Contact forces on a line: energy bounds for AAB, AAC and AABC with masses 6 : 2 : 1

Particles on a continuous line, at zero total momentum, have H = Σpᵢ²/2mᵢ − Σgᵢⱼ δ(xᵢ − xⱼ), with ħ = 1, masses m_A = 6, m_B = 2 and m_C = 1, and couplings g_AA = 0, g_AB = 4, g_AC = 3 and g_BC = 4. Like particles are bosons. Bound the bottom E of the spectrum of AAB, AAC and AABC, and test its stability.

Bounds given as decimals are rounded outwards (lower ones down, upper ones up), and decimal values of ε down. Percentages come from the printed numbers.

Pairs. If the kinetic energy is shared out as Σaᵢⱼpᵢⱼ², with pᵢⱼ conjugate to xᵢ − xⱼ, each attractive pair contributes at least −g²/4a. With μ the reduced mass, the naive a = 1/[2μ(N − 1)], for N particles, drops the pairs' overall motion, and Hall and Post's a = (mᵢ + mⱼ)/(2μΣm) does not. Their optimized version also mixes spectators' momenta into each pᵢⱼ (particles are numbered alphabetically). Percentages are gaps to the best upper bound, relative to its size.
For AAB, the attractive pairs AB get a = 1/6 and E ≥ 2 × (−24) = −48 (79%), or a = 4/21 and E ≥ 2 × (−21) = −42 (56%). With p₁₃ = (p₁ − p₃)/2 − (3/62)p₂, the shares can be a = 0.27683, rounded down, and E ≥ −28.90 (7.6%).
For AAC, the attractive pairs AC get a = 7/24 and E ≥ 2 × (−54/7) = −108/7 (67%), or a = 49/156 and E ≥ 2 × (−351/49) = −702/49 (55%). With p₁₃ = (p₁ − p₃)/2 + (5/76)p₂, the shares can be a = 0.44187, rounded down, and E ≥ −10.184 (10%).
For AABC, the attractive pairs AB, AC and BC get a = (1/9, 7/36, 1/4) and E ≥ 2 × (−36) + 2 × (−81/7) − 16 = −778/7 (101%), or a = (8/45, 49/180, 3/20) and E ≥ 2 × (−45/2) + 2 × (−405/49) − 80/3 ≥ −88.20 (59%). With p₁₃ = (p₁ − p₃)/2 − (1/50)p₂ + (1/20)p₄, p₁₄ = (p₁ − p₄)/2 + (5/23)p₂ + (47/184)p₃ and p₃₄ = (p₃ − p₄)/2 + (21/97)(p₁ + p₂), the shares can be a = (0.23722, 0.23987, 0.33269), rounded down, and E ≥ −64.51 (16%).

Orderings. Cut space into the orderings of the particles, and split each contact's g into shares y and y′ for the two orderings that meet there. In one ordering, give the particles numbers u that step up by y from left to right. Completing the squares |∂ᵢΨ + 2mᵢuᵢΨ|², with Σmu shifted to 0, absorbs those shares and leaves the energy ε = −2[Σmu² − (Σmu)²/Σm], so E ≥ min ε. One choice is y = g/2. Another is Barta's, 2mᵢuᵢ = −∂ᵢ ln ψ for ψ = exp(−Σκᵢⱼ|xᵢ − xⱼ|) with κ = μg, and then ε is ψ's local energy. Mirror images are counted together.
For AAB, κ = 0 (AA) and 6 (AB).
ordering | ε for y = g/2 | 2mu from ψ | its ε
AAB | −96/7 | −6, −6, 12 | −42
ABA | −96 | −6, 0, 6 | −6
Halving is limited by ABA, where u = (0, 2, 4) and E ≥ −2[104 − 28²/14] = −96 (257%). Barta's choice is limited by AAB, and gives E ≥ −42 (56%).
For AAC, κ = 0 (AA) and 18/7 (AC).
ordering | ε for y = g/2 | 2mu from ψ | its ε
AAC | −54/13 | −18/7, −18/7, 36/7 | −702/49
ACA | −54 | −18/7, 0, 18/7 | −54/49
Halving is limited by ACA, where u = (0, 3/2, 3) and E ≥ −2[225/4 − (39/2)²/13] = −54 (485%). Barta's choice is limited by AAC, and gives E ≥ −702/49 (55%).
For AABC, κ = 0 (AA), 6 (AB), 18/7 (AC) and 8/3 (BC).
ordering | ε for y = g/2 | 2mu from ψ | its ε
AABC | −592/15 | −60/7, −60/7, 28/3, 164/21 | −64.52
AACB | −658/15 | −60/7, −60/7, 52/21, 44/3 | −69.09
ABAC | −1783/15 | −60/7, −8/3, 24/7, 164/21 | −39.38
ABCA | −2803/15 | −60/7, −8/3, 8/3, 60/7 | −17.58
ACAB | −1447/15 | −60/7, −8/3, −24/7, 44/3 | −64.44
BAAC | −59/3 | −44/3, 24/7, 24/7, 164/21 | −86.24
Halving is limited by ABCA, where u = (0, 2, 4, 11/2) and E ≥ −2[411/2 − 41²/15] = −2803/15 (237%). Barta's choice is limited by BAAC, and gives E ≥ −86.24 (56%).

Best shares. Maximizing min ε, with y + y′ ≥ g at each contact, is a convex problem, whose solution is rounded here. The last column compares its multipliers with the orderings' probabilities in the best one-term trial state, each rounded so that they add up to 1. For AAB:
ordering | y | ε | probability
AAB | 0, 2.9 | −28.84 | 0.726 / 0.607
ABA | 1.1, 1.1 | −29.04 | 0.274 / 0.393
So E ≥ −29.04, and with six decimals in y, E ≥ −28.90 (7.6%, 0.05 s).
For AAC:
ordering | y | ε | probability
AAC | 0, 2.35 | −10.196 | 0.783 / 0.657
ACA | 0.65, 0.65 | −10.140 | 0.217 / 0.343
So E ≥ −10.196, and with six decimals in y, E ≥ −10.184 (10%, <0.01 s).
For AABC:
ordering | y | ε | probability
AABC | 0, 2.74, 1.76 | −57.26 | 0.212 / 0.195
AACB | 0, 1.75, 2.24 | −57.19 | 0.122 / 0.111
ABAC | 0.8, 1.26, 3.06 | −57.38 | 0.198 / 0.223
ABCA | 1, 2, −0.06 | −57.39 | 0.089 / 0.138
ACAB | 0.02, 1.25, 3 | −57.39 | 0.126 / 0.127
BAAC | 3.2, 0, 2.98 | −57.17 | 0.253 / 0.206
So E ≥ −57.39, and with six decimals in y, E ≥ −57.28 (3.4%, 0.03 s).

Upper bounds. The state exp(−Σ c × gap between neighbours) is continuous if each rate c depends only on the two groups that the gap separates, and an ordering then has weight Π1/c, as does its mirror image.
For AAB, ψ has c = 6 (A|AB) and 12 (B|AA), and the weighted mean of its ε gives E ≤ −24. Rates (8.5, 11) give −26.36, and a sum of six such terms gives −26.87 (0.3 s).
For AAC, ψ has c = 18/7 (A|AC) and 36/7 (C|AA), and the weighted mean of its ε gives E ≤ −54/7. Rates (4.4, 4.6) give −9.007, and a sum of six such terms gives −9.238 (0.2 s).
For AABC, ψ has c = 60/7 (A|ABC), 44/3 (B|AAC), 164/21 (C|AAB), 120/7 (AA|BC) and 236/21 (AB|AC), and the weighted mean of its unrounded ε gives E ≤ −51.20. Rates (12, 13, 7.4, 16, 14) give −54.56, and a sum of six such terms gives −55.38 (1.3 s).

Result. The same method bounds the fragments, whose energies are the break-up thresholds. For AAB, −28.90 ≤ E ≤ −26.87. The thresholds obey E(AB) ≥ −12 and E(AA) ≥ 0, so AAB is stable by at least 14. For AAC, −10.184 ≤ E ≤ −9.238. The thresholds obey E(AC) ≥ −27/7 and E(AA) ≥ 0, so AAC is stable by at least 5.3. For AABC, −57.28 ≤ E ≤ −55.38. The thresholds obey E(AAB) ≥ −28.90, E(ABC) ≥ −27.54, E(AC) + E(AB) ≥ −15.86 and E(AAC) ≥ −10.19, and the rest are no lower than the last, so AABC is stable by at least 26.